Cutting a 12-site piece of the square lattice into fragments: lower bounds in the Hubbard model

The sites, with one orbital each, lie on a square grid:

 1   2       3
 4   5   6   7   8   9
    10  11  12

The 14 nearest-neighbour bonds are 1–2, 4–5–6–7–8–9, 10–11–12, 1–4, 2–5, 3–7, 5–10, 6–11 and 7–12. The Hamiltonian is H = −Σ tᵢⱼhᵢⱼ + U Σ nᵢ↑nᵢ↓, where hᵢⱼ = Σσ (c†ᵢσ cⱼσ + h.c.) hops along a bond. The hopping tᵢⱼ is 1.5 on 3–7, and 1 on the other bonds, with U = 6.

We bound E₀, the lowest energy of this finite lattice model with 11 electrons, using interacting pieces of at most six sites.

Bounds are rounded outwards (lower ones down, upper ones up, after a tiny safety margin that can shift even round values), unless marked “about”. Gaps and percentages come from the printed numbers.

From above, the best determinant found gives −5.815 and a Lanczos vector of spin 1/2 over 731,808 determinants gives E₀ ≤ −7.207, with a hopping energy of −10.8. For a lower bound, put xᵢ = nᵢ − 1 and qᵢ = xᵢ²/2. Since Σxᵢ = −1, the on-site terms equal 6Σqᵢ − 3, and any multiple μ(Σxᵢ + 1) can be subtracted. If H is cut into pieces, E₀ is at least the sum of their lowest eigenvalues, each taken over all electron numbers N and spins S (Anderson's bound).

Start with the bonds. Each term is shared equally among those of the 14 pieces that contain it. Here μ = −3. Like pieces share a row.

piece | how many | N, S | energy ≥
−h₁₂ + 3(q₁ + q₂) + (3/2)(x₁ + x₂) | 2 | 1, 1/2 or 2, 0 | −1.001
−h₂₅ + 3q₂ + (3/2)q₅ + (3/2)x₂ + (3/4)x₅ | 5 | 2, 0 | −1.213
−(3/2)h₃₇ + 6q₃ + (3/2)q₇ + 3x₃ + (3/4)x₇ | 1 | 2, 0 | −1.896
−h₅₆ + (3/2)q₅ + 2q₆ + (3/4)x₅ + x₆ | 2 | 2, 0 | −1.315
−h₆,₁₁ + 2(q₆ + q₁₁) + x₆ + x₁₁ | 1 | 2, 0 | −1.237
−h₈₉ + 3q₈ + 6q₉ + (3/2)x₈ + 3x₉ | 1 | 1, 1/2 | −1.001
−h₁₀,₁₁ + 3q₁₀ + 2q₁₁ + (3/2)x₁₀ + x₁₁ | 2 | 2, 0 | −1.125

So E₀ ≥ −2×1.001 − 5×1.213 − 1.896 − 2×1.315 − 1.237 − 1.001 − 2×1.125 = −17.081. The pieces' ground states disagree: ⟨q₈⟩ is 0.139 in {7, 8} but 0.250 in {8, 9} (the symmetry-averaged trial state has 0.067). Moving a little of a term to the piece where it contributes the higher energy raises the sum.

The next table tunes the shares, then adds a free-electron piece that spans the whole graph (its minimum is −Σ|one-electron levels|), and then lets overlapping pieces trade terms Sᵢ·Sⱼ, xᵢxⱼ and longer hops that cancel in the sum. Each entry has its own tuned μ. A piece that lies inside a larger one is dropped. A linking piece is a bond that those rings miss, with its neighbours if that makes at most six.

pieces | how many | sites in each | equal | tuned | free piece | trades | gap/hopping energy | seconds
bonds | 14 | 2 | −17.06 | −16.83 | −12.14 | −12.14 | 46% | 0.9
stars (a site and its neighbours) | 10 | 3–5 | −10.64 | −8.99 | −8.99 | −8.93 | 16% | 1.9
connected triples | 24 | 3 | −12.35 | −11.34 | −10.64 | −10.41 | 30% | 3.9
squares with linking pieces | 4 | 4–6 | −9.00 | −8.52 | −8.52 | −8.48 | 12% | 2.7
connected sets of four | 38 | 4 | −11.73 | −8.75 | −8.75 | −8.55 | 12% | 22
fused squares (joined in pairs where they share a bond) with linking pieces | 3 | 4–6 | −8.42 | −8.06 | −8.06 | −8.03 | 7.6% | 5.4

For the fused squares with linking pieces, the three steps remove 30%, 0% and 2% of the equal shares' gap. Without the free piece, the tuned bonds do worse than simply dropping U, which gives about −15.29.

Here is a whole certificate on the fused squares with linking pieces, with the shares from the column “tuned” rounded. Here μ = −1.9, which leaves a constant of −1.1. A piece's slack is its mean in the trial state less its bound.

piece | copies | N, S | energy ≥ | slack
−(h₁₂ + h₁₄ + h₂₅ + h₄₅) + 6(q₁ + q₂ + q₄) + 2.1q₅ + 1.9(x₁ + x₂ + x₄) + x₅ | 1 | 3, 1/2 | −1.927 | 0.319
−1.5h₃₇ − 0.6(h₆₇ + h₇,₁₂) − (h₇₈ + h₈₉) + 6(q₃ + q₈ + q₉) + 0.9q₆ + 5.2q₇ + 1.1q₁₂ + 1.9(x₃ + x₈ + x₉) + 0.2(x₆ + x₁₂) + 1.7x₇ | 1 | 5, 1/2 | −2.511 | 0.128
−(h₅₆ + h₅,₁₀ + h₆,₁₁ + h₁₀,₁₁ + h₁₁,₁₂) − 0.4(h₆₇ + h₇,₁₂) + 3.9q₅ + 5.1q₆ + 0.8q₇ + 6(q₁₀ + q₁₁) + 4.9q₁₂ + 0.9x₅ + 1.7(x₆ + x₁₂) + 0.2x₇ + 1.9(x₁₀ + x₁₁) | 1 | 5, 1/2 | −2.555 | 0.438

So E₀ ≥ −1.1 − 1.927 − 2.511 − 2.555 = −8.093. The slacks add up to 0.885, which is this certificate's gap up to rounding, and 49% of that lies in the piece on {5, 6, 7, 10, 11, 12}. The best entry in the table of all the cuts gives −8.03 ≤ E₀ ≤ −7.207.